Bazley's bounds for two electrons on a 3-sphere

Two electrons on the surface of a 3-sphere in ℝ⁴ have H = −½(∇₁² + ∇₂²) + V, with V = 8/r along the chord r, for unit radius. For a radius of 8 bohr the energy is E/64 hartree. E is the lowest level of symmetry ¹Fᵉ, whose states are functions of r times (ζ₁z₂ − ζ₂z₁)(ζ₁² − ζ₂²), with ζ = x + iy.

Bounds are rounded outwards (lower ones down, upper ones up). Gaps come from the printed numbers.

Write the state as f(r) times the free state with orbital momenta 1 and 3. On f, H = 9 + K + V, and means ⟨…⟩ have the weight r⁶(4 − r²)^(5/2) on [0, 2]. Here Krᵏ = ¼k(k + 12) rᵏ − k(k + 5) rᵏ⁻², so Kr² = −14 + 7r² and Kr⁴ = −36r² + 16r⁴. ⟨Krᵏ⟩ = 0 and ⟨r⟩ = μ = (65536/15015)/π ≈ 1.389328 give ⟨r⁻¹⟩ = (13/24)μ, ⟨r²⟩ = 2, ⟨r³⟩ = (32/15)μ, ⟨r⁴⟩ = 9/2, ⟨r⁵⟩ = (256/51)μ, ⟨r⁶⟩ = 11, ⟨r⁷⟩ = (4096/323)μ, ⟨r⁸⟩ = 143/5 and ⟨r⁹⟩ = (32768/969)μ.

K has eigenfunctions f₀ = 1, f₁ = 1 − (1/2)r² and f₂ = 1 − (8/7)r² + (2/7)r⁴, at 0, 7 and 16, and ⟨f₁²⟩ = ⟨1 − r² + (1/4)r⁴⟩ = 1 − 2 + 9/8 = 1/8 and ⟨f₂²⟩ = ⟨1 − (16/7)r² + (92/49)r⁴ − (32/49)r⁶ + (4/49)r⁸⟩ = 1 − 32/7 + 414/49 − 352/49 + 572/245 = 1/35. If P projects on the first n, Schwarz's inequality gives Bazley's V ≥ P(PV⁻¹P)⁻¹P. K plus this smaller operator is an n × n matrix with all other levels untouched, so its levels are lower bounds. V⁻¹ = r/8 needs
⟨f₀|r|f₀⟩ = ⟨r⟩ = μ
⟨f₀|r|f₁⟩ = ⟨r − (1/2)r³⟩ = μ − (16/15)μ = −(1/15)μ
⟨f₁|r|f₁⟩ = ⟨r − r³ + (1/4)r⁵⟩ = μ − (32/15)μ + (64/51)μ = (31/255)μ
⟨f₀|r|f₂⟩ = ⟨r − (8/7)r³ + (2/7)r⁵⟩ = μ − (256/105)μ + (512/357)μ = −(1/255)μ
⟨f₁|r|f₂⟩ = ⟨r − (23/14)r³ + (6/7)r⁵ − (1/7)r⁷⟩ = μ − (368/105)μ + (512/119)μ − (4096/2261)μ = −(67/4845)μ
⟨f₂|r|f₂⟩ = ⟨r − (16/7)r³ + (92/49)r⁵ − (32/49)r⁷ + (4/49)r⁹⟩ = μ − (512/105)μ + (23552/2499)μ − (131072/15827)μ + (131072/47481)μ = (6493/237405)μ.
Normalized, V⁻¹ ≈ [[0.1737, −0.03275, −0.004029], [−0.03275, 0.1689, −0.04019], [−0.004029, −0.04019, 0.1662]], which is inverted before rounding.
n = 1 gives the level 8/(μ) ≈ 5.758 < 7, so E − 9 ≥ 5.758.
For n = 2, inverting and adding K gives [[5.977, 1.159], [1.159, 13.145]], with lowest eigenvalue 9.561 − √(3.584² + 1.159²) ≈ 5.794 < 16, so E − 9 ≥ 5.794.
For n = 3, inverting and adding K gives [[6.009, 1.273, 0.453], [1.273, 13.552, 1.615], [0.453, 1.615, 22.417]], with lowest eigenvalue 5.798 < 27, so E − 9 ≥ 5.797.

From above, ⟨1/r − (1/2)r⟩ = (13/24)μ − (1/2)μ = (1/24)μ and ⟨1/r − r + (1/4)r³⟩ = (13/24)μ − μ + (8/15)μ = (3/40)μ give the Ritz matrix [[6.020, 1.310], [1.310, 13.669]], with lowest eigenvalue 9.8445 − √(3.8245² + 1.310²) ≈ 5.802. Here are the bounds on E − 9, with gaps relative to V's shift of this level, about 5.80.
n | lower | upper | gap
1 | 5.758 | 6.021 | 4.5%
2 | 5.7940 | 5.8024 | 0.14%
4 | 5.79838 | 5.79891 | 0.0091%
8 | 5.798760 | 5.798783 | 0.00040%
16 | 5.79877930 | 5.79877998 | 1.2×10⁻⁵%
32 | 5.798779914 | 5.798779930 | 2.8×10⁻⁷%
Even functions miss the cusp f′(0)/f(0) = 4/3. Inner projections and Rayleigh–Ritz on 4 powers of r, odd ones included (10 ms), give 5.7987799214 ≤ E − 9 ≤ 5.7987799306. Altogether 14.7987799214 ≤ E ≤ 14.798779930.